Sturm sequences for a spin-1 condensate of eight atoms

Three boson modes hold 8 atoms with n₊ = n₋, and H = Un₀n₊ + δn₊ + g(a₊†a₋†a₀² + h.c.). Enclose the two lowest levels E₀ and E₁ for
  (a) U = −2, δ = −1, g = 3
  (b) U = −1, δ = 4, g = 1
  (c) U = 1, δ = 1, g = 1
  (d) U = −1, δ = 1, g = 2

Bounds are rounded outwards (lower ones down, upper ones up), and square roots are rounded up. Percentages come from the rounded numbers as printed, and are rounded up.

(a) In the states with n₊ = k, for k = 0 to 4, H is tridiagonal, and the squared element from k to k + 1 is cₖ = g²(k + 1)²(8 − 2k)(7 − 2k). The diagonal is d = (0, −13, −18, −15, −4), and c = (504, 1080, 972, 288). With √c ≤ (22.5, 32.9, 31.2, 17), Gershgorin gives E₀ ≥ −82.1. Gaussian elimination writes H − E as a sum of squares, weighted by the pivots q₀ = d₀ − E and qₖ₊₁ = dₖ₊₁ − E − cₖ/qₖ. By Sylvester's law of inertia, as many are negative as there are levels below E. They are exact fractions, shown rounded:
E | pivots (rounded) | levels below E
−65 | 65.00, 44.25, 22.59, 6.97, 19.70 | 0
−64 | 64.00, 43.13, 20.96, 2.62, −50.00 | 1
−29 | 29.00, −1.38, 794.00, 12.78, 2.46 | 1
−28 | 28.00, −3.00, 370.00, 10.37, −3.76 | 2
So −65 < E₀ < −64 and −29 < E₁ < −28. E₁ − E₀ is 36 to within 2.8%.

(b) The diagonal is d = (0, −2, 0, 6, 16), and c = (56, 120, 108, 32). With √c ≤ (7.5, 11, 10.4, 5.7), Gershgorin gives E₀ ≥ −21.4.
E | pivots (rounded) | levels below E
−16.3 | 16.30, 10.86, 5.25, 1.75, 13.99 | 0
−16.2 | 16.20, 10.74, 5.03, 0.73, −11.67 | 1
−3.9 | 3.90, −12.46, 13.53, 1.92, 3.22 | 1
−3.8 | 3.80, −12.94, 13.08, 1.54, −0.97 | 2
So −16.3 < E₀ < −16.2 and −3.9 < E₁ < −3.8. E₁ − E₀ is 12.4 to within 0.9%.

(c) The diagonal is d = (0, 7, 10, 9, 4), and c = (56, 120, 108, 32). With √c ≤ (7.5, 11, 10.4, 5.7), Gershgorin gives E₀ ≥ −11.5.
E | pivots (rounded) | levels below E
−9.1 | 9.10, 9.95, 7.04, 2.75, 1.46 | 0
−9 | 9.00, 9.78, 6.73, 1.95, −3.44 | 1
−2.1 | 2.10, −17.57, 18.93, 5.40, 0.17 | 1
−2 | 2.00, −19.00, 18.32, 5.10, −0.27 | 2
So −9.1 < E₀ < −9 and −2.1 < E₁ < −2. E₁ − E₀ is 7 to within 1.5%.

(d) The diagonal is d = (0, −5, −6, −3, 4), and c = (224, 480, 432, 128). With √c ≤ (15, 22, 20.8, 11.4), Gershgorin gives E₀ ≥ −48.8.
E | pivots (rounded) | levels below E
−37.7 | 37.70, 26.76, 13.76, 3.31, 3.01 | 0
−37.6 | 37.60, 26.64, 13.58, 2.80, −4.16 | 1
−14.6 | 14.60, −5.74, 92.19, 6.91, 0.09 | 1
−14.5 | 14.50, −5.95, 89.20, 6.66, −0.73 | 2
So −37.7 < E₀ < −37.6 and −14.6 < E₁ < −14.5. E₁ − E₀ is 23.1 to within 0.5%.